From DQ towards DQG, one inequality at a time: quartet GaGe at 3.6 Å, (7e, 8o)

The bond is stretched from 2.47 to 3.6 Å. H is the Coulomb Hamiltonian of 7 electrons in the 8 natural orbitals of a ⁴A₂ CASSCF/cc-pVDZ solution, with 28 inner orbitals (14 a₁, 2 a₂, 6 b₁, 6 b₂) kept full. This finite model is defined by its integrals in double precision, and its lower bounds say nothing about the continuum.

Orbitals (C2v labels; main atomic weights):
1 (a₁): Ge 4sσ
2 (a₁): Ga 4sσ
3 (b₁), 4 (b₂): Ge 4pπ
5 (a₁): σ; Ga 4p 51%, Ge 4p 46%
6 (a₁): σ*; Ge 4p 52%, Ga 4p 43%
7 (b₁), 8 (b₂): Ga 4pπ

The determinant Φ with occupations |22111000⟩ and unpaired spins up lies at −3998.4939 hartree. E is H's lowest quartet eigenvalue, in millihartree (mEh) from there, and −E will be called the correlation energy. Starting from the DQ lower bound, how much does each short violated inequality of type G buy?

Energy bounds are rounded outwards (lower ones down, upper ones up). The gaps and percentages that follow come from the printed numbers.

⟨H⟩ is linear in the one- and two-electron density matrices (the moments), so its minimum under conditions that every state obeys is a lower bound, here certified in interval arithmetic. The minimizing moments are called the optimum. With annihilators a, occupations n = a†a and their total N, ⟨B†B⟩ ≥ 0 for any linear combination B of monomials aa (D), a†a† (Q) or a†a (G). With S_z = S = 3/2, the sum rules are ⟨X(N↑ − 5)⟩ = ⟨X(N↓ − 2)⟩ = ⟨XS₊⟩ = 0 for X = 1 or a†a.

Full CI (352 ⁴A₂ functions) gives a state Ψ with the leading weights |22111000⟩ 0.908, |22100101⟩ 0.016, |22010110⟩ 0.016, |20111020⟩ 0.013, |20111002⟩ 0.013, |12111100⟩ 0.0048 and occupations 1.974, 1.925, 0.980, 0.980, 0.970, 0.060, 0.056, 0.056. Ψ proves E ≤ −45.56 and is numerically exact, so a lower bound's gap to that is its own slack. DQ gives E ≥ −553.6, a gap of 1115% of the correlation energy, and DQG gives E ≥ −51.84 (14%, in 0.6 s). Each step below finds a few monomials that expose a violation in the last optimum, imposes the condition on all their combinations (a small block of its matrix), and minimizes again. Progress is given as a share of the way from DQ to DQG. Moments are uncertified, and those of the DQ optimum include the occupations 1.234, 1.234, 0.768, 0.768, 0.788, 0.698, 0.754, 0.754.

Step 1. The optimum violates G on orbitals 1 [Ge 4sσ] and 2 [Ga 4sσ]. For B = a†₂↑a₁↓, B†B = n₁↓(1−n₂↑) = n₁↓ − n₁↓n₂↑ has the mean 0.033 in Ψ, but −0.693 in that optimum. Then E ≥ −546.8, up by 6.8, and 1.4% of the way.

Step 2. The optimum violates G on orbitals 1 [Ge 4sσ] and 2 [Ga 4sσ]. For B = a†₁↑a₂↓, B†B = (1−n₁↑)n₂↓ = n₂↓ − n₁↑n₂↓ has the mean 0.008 in Ψ, but −0.649 in that optimum. Then E ≥ −540.3, up by 6.5, and 2.7% of the way.

Step 3. The optimum violates G on orbitals 3 [Ge 4pπ] and 7 [Ga 4pπ]. For B = a†₃↑a₇↓, B†B = (1−n₃↑)n₇↓ = n₇↓ − n₃↑n₇↓ has the rounded mean 0.000 in Ψ, but −0.348 in that optimum. Then E ≥ −539.8, up by 0.5, and 2.8% of the way.

Step 4. The optimum violates G on orbitals 4 [Ge 4pπ] and 8 [Ga 4pπ]. For B = a†₄↑a₈↓, B†B = (1−n₄↑)n₈↓ = n₈↓ − n₄↑n₈↓ has the rounded mean 0.000 in Ψ, but −0.418 in that optimum. Then E ≥ −539.2, up by 0.6, and 2.9% of the way.

Step 5. The optimum violates G on orbitals 4 [Ge 4pπ] and 8 [Ga 4pπ]. For B = a†₄↑a₈↑, B†B = (1−n₄↑)n₈↑ = n₈↑ − n₄↑n₈↑ has the mean 0.023 in Ψ, but −0.342 in that optimum. Then E ≥ −538.1, up by 1.1, and 3.1% of the way.

Step 6. The optimum violates G on orbitals 3 [Ge 4pπ] and 7 [Ga 4pπ]. For B = a†₃↑a₇↑, B†B = (1−n₃↑)n₇↑ = n₇↑ − n₃↑n₇↑ has the mean 0.023 in Ψ, but −0.410 in that optimum. Then E ≥ −537.1, up by 1.0, and 3.3% of the way.

Step 7. The optimum violates G on orbitals 1 [Ge 4sσ], 2 [Ga 4sσ], 3 [Ge 4pπ] and 7 [Ga 4pπ]. Take B₁ = a†₇↑a₁↓ and B₂ = a†₂↑a₃↓.
rounded mean of | Ψ | after step 6
B₁†B₁ = n₁↓(1−n₇↑) = n₁↓ − n₁↓n₇↑ | 0.945 | 0.010
B₂†B₂ = (1−n₂↑)n₃↓ = n₃↓ − n₂↑n₃↓ | 0.002 | −0.090
B₁†B₂ = a†₁↓a₇↑a†₂↑a₃↓ = −a†₁↓a†₂↑a₇↑a₃↓ | 0.017 | 0.316
The last column's −0.090 for B₂ is already impossible, and the cross term makes it worse. For B = B₁ − B₂, ⟨B†B⟩ = 0.010 − 0.090 − 2×0.316 = −0.712, against 0.913 in Ψ. Then E ≥ −535.9, up by 1.2, and 3.5% of the way.

Step 8. The optimum violates G on orbitals 3 [Ge 4pπ] and 7 [Ga 4pπ]. For B = a†₇↑a₃↓, B†B = n₃↓(1−n₇↑) = n₃↓ − n₃↓n₇↑ has the mean 0.001 in Ψ, but −0.508 in that optimum. Then E ≥ −534.2, up by 1.7, and 3.9% of the way.

Step 9. The optimum violates G on orbitals 1 [Ge 4sσ], 2 [Ga 4sσ], 4 [Ge 4pπ] and 8 [Ga 4pπ]. Take B₁ = a†₈↑a₄↓ and B₂ = a†₂↑a₁↓.
rounded mean of | Ψ | after step 8
B₁†B₁ = n₄↓(1−n₈↑) = n₄↓ − n₄↓n₈↑ | 0.001 | 0.010
B₂†B₂ = n₁↓(1−n₂↑) = n₁↓ − n₁↓n₂↑ | 0.033 | 0.000
B₁†B₂ = a†₄↓a₈↑a†₂↑a₁↓ = a†₂↑a†₄↓a₈↑a₁↓ | 0.001 | −0.451
In the last column B₂ has a mean square of about zero, which by Cauchy–Schwarz leaves no room for such a cross term. For B = B₁ + B₂, ⟨B†B⟩ = 0.010 + 0.000 − 2×0.451 = −0.892, against 0.036 in Ψ. Then E ≥ −532.7, up by 1.5, and 4.2% of the way.

Step 10. The optimum violates G on orbitals 3, 4 [Ge 4pπ] and 7, 8 [Ga 4pπ]. Take B₁ = a†₈↑a₄↓ and B₂ = a†₇↑a₃↓.
rounded mean of | Ψ | after step 9
B₁†B₁ = n₄↓(1−n₈↑) = n₄↓ − n₄↓n₈↑ | 0.001 | 0.000
B₂†B₂ = n₃↓(1−n₇↑) = n₃↓ − n₃↓n₇↑ | 0.001 | 0.000
B₁†B₂ = a†₄↓a₈↑a†₇↑a₃↓ = −a†₄↓a†₇↑a₈↑a₃↓ | 0.000 | −0.536
In the last column B₁ has a mean square of about zero, which by Cauchy–Schwarz leaves no room for such a cross term. For B = B₁ + B₂, ⟨B†B⟩ = 0.000 + 0.000 − 2×0.536 = −1.072, against 0.002 in Ψ. Then E ≥ −531.8, up by 0.9, and 4.3% of the way.

Some later steps, taken in the same way:
step | type | the block's lowest eigenvalue | E ≥ | of the way | gap over −E
15 | G | −0.33 | −525.7 | 5.6% | 1054%
20 | G | −0.19 | −521.6 | 6.4% | 1045%
30 | G | −0.16 | −498.7 | 11% | 995%
40 | G | −0.16 | −478.2 | 15% | 950%

At step 10, withdrawing the block of step 1, 2, 3, 4, 5, 6, 7, 8, 9 or 10 would cost under 0.1, 2.8, 0.5, 0.5, 0.8, 1.0, 2.6, under 0.1, 2.2 or 0.9 mEh. After step 40, the whole matrix still has an eigenvalue of −1.3 in G.